Delsarte–Yudin bounds for 34 axes on ℝP² with the Hertzian repulsion max(0, 1 − r/0.7)^(5/2)

N = 34 undirected axes in ℝ³ act as classical particles. Two at an angle θ have the distance r = sin θ. The energy E sums max(0, 1 − r/0.7)^(5/2) over all 561 pairs, and E₀ is its minimum. Particles may coincide.

Bounds are rounded outwards (lower ones down, upper ones up). Gaps and the slack on the trial come from the printed bounds.

Write max(0, 1 − r/0.7)^(5/2) as f(t), with t = cos²θ. The zonal polynomials of ℝP² are P₁ = (3t − 1)/2, P₂ = (35t² − 30t + 3)/8, P₃ = (231t³ − 315t² + 105t − 5)/16, P₄ = (6435t⁴ − 12012t³ + 6930t² − 1260t + 35)/128, P₅ = (46189t⁵ − 109395t⁴ + 90090t³ − 30030t² + 3465t − 63)/256, … By the addition theorem, each structure factor S_k = 1 + (1/17) Σ_pairs P_k(t) is a sum of squares. For h = Σ c_k P_k,
E = 578 c₀ − 17 h(1) + Σ_pairs (f − h) + 17 Σ_(k≥1) c_k S_k,
so E₀ ≥ 578 c₀ − 17 h(1) if h ≤ f and c₁, c₂, … ≥ 0. Numerically f = 0.0326 + 0.142 P₁ + 0.185 P₂ + 0.161 P₃ + 0.108 P₄ + 0.0645 P₅ + 0.0429 P₆ + 0.0340 P₇ + 0.0273 P₈ + … No coefficient with 1 ≤ k ≤ 20 is below −10⁻⁵.

Linear programs find h, and interval arithmetic proves h ≤ f. The dual optimum (uncertified) gives a particle w partners at each contact point t, and its first negative S_k shows the least degree worth trying next. Up to degree 1 nothing beats h = 0 noticeably.
degree | t (w) with w ≥ 0.01 | f(t) | lower bound | next S_k ≤ −0.002 (k ≤ 30) | seconds
2 | 0 (14.6), 0.561 (18.4) | 0, 0.001 | 0.20 | S₃ = −8.7 | 0.03
3 | 0.107 (21.3), 0.689 (11.7) | 0, 0.019 | 3.72 | S₄ = −6.7 | 0.03
4 | 0 (9.2), 0.262 (15.5), 0.756 (8.3) | 0, 0, 0.047 | 6.61 | S₅ = −4.9 | 0.04
5 | 0.047 (14.4), 0.358 (10.9), 0.59 (1.9), 0.798 (5.9) | 0, 0, 0.002, 0.077 | 7.688 | S₆ = −1.9 | 0.05
7 | 0.039 (13.2), 0.304 (10.3), 0.596 (4.8), 0.818 (4.6) | 0, 0, 0.003, 0.095 | 7.7247 | S₈ = −2.9 | 0.03
9 | 0 (3.4), 0.064 (10.8), 0.322 (9.5), 0.588 (4.4), 0.814 (4.9) | 0, 0, 0, 0.002, 0.091 | 7.7358 | S₁₁ = −3.9 | 0.04
12 | 0 (1.5), 0.042 (10.9), 0.218 (5.5), 0.377 (6.3), 0.592 (3.8), 0.813 (5) | 0, 0, 0, 0, 0.002, 0.09 | 7.7555 | S₁₃ = −1.2 | 0.05
30 | 0 (0.34), …, 0.397 (5.2), 0.589 (3.3), 0.696 (0.43), 0.814 (4.8) | 0, …, 0, 0.002, 0.021, 0.091 | 7.7637 | – | 0.09

The best of 300 descents has, numerically, the point group D3d, 9 kinds of site and the Delaunay coordinations 5 (×12), 6 (×16), 7 (×6), with t from 4×10⁻⁵ to 0.848. Its S_k start 0.00012, 0.00035, 4.8×10⁻⁵, 0.00015, 0.013, 0.051, 3.6, 1.4. Its verified energy gives 7.7637 ≤ E₀ ≤ 7.8100. Relative to the upper bound, the gap is 97% at degree 2, 52% at 3, 15% at 4, 1.6% at 5, 1.1% at 7, 0.95% at 9, 0.70% at 12 and 0.59% at 30.

A short certificate is exactly
h = 0.027843 + 0.11944 P₁ + 0.14829 P₂ + 0.11515 P₃ + 0.05901 P₄ + 0.01765 P₅ + 0.00178 P₆ + 0.00033 P₈ + 0.00052 P₁₁ + 0.0005 P₁₂,
with h ≤ f proved on 41 subintervals. It has h(1) = 0.490513 against f(1) = 1, so E₀ ≥ 7.7545. Its slack on the trial is 0.0555. From unrounded values, the S_k supply 42.5% of that, including S₅ (6.9%), S₆ (2.8%), S₈ (14.3%), S₁₁ (10.4%) and S₁₂ (5.6%). The table shares out the rest, assigning the trial's pairs to the nearest local minimum of f − h.
t | P₁, P₂, P₃, P₄, P₅, P₆, P₈, P₁₁, P₁₂ | f | h | pairs | share of slack
0 | −0.5, 0.375, −0.313, 0.273, −0.246, 0.226, 0.196, −0.168, 0.161 | 0 | −0.000001 | 69 | 2.6%
0.042 | −0.437, 0.225, −0.071, −0.051, 0.14, −0.193, −0.192, 0.011, 0.055 | 0 | −0.000002 | 153 | 9.7%
0.218 | −0.173, −0.235, 0.332, −0.158, −0.101, 0.235, −0.034, 0.011, 0.135 | 0 | −3×10⁻⁷ | 81 | 4.1%
0.377 | 0.066, −0.417, 0.137, 0.244, −0.217, −0.103, −0.018, 0.128, −0.16 | 0 | −0.000001 | 123 | 12.1%
0.592 | 0.388, −0.312, −0.332, 0.125, 0.302, −0.003, −0.086, −0.129, −0.179 | 0.002265 | 0.002260 | 45 | 9.6%
0.813 | 0.72, 0.218, −0.232, −0.409, −0.275, 0.025, 0.286, −0.252, −0.182 | 0.090329 | 0.090327 | 90 | 19.4%

The same h gives E₀ ≥ 0.0139215N² − 0.2452565N for every N.
N | lower | upper
32 | 6.4074 | 6.4521
33 | 7.0670 | 7.1112
34 | 7.7545 | 7.8100
35 | 8.4698 | 8.5391
36 | 9.2130 | 9.2995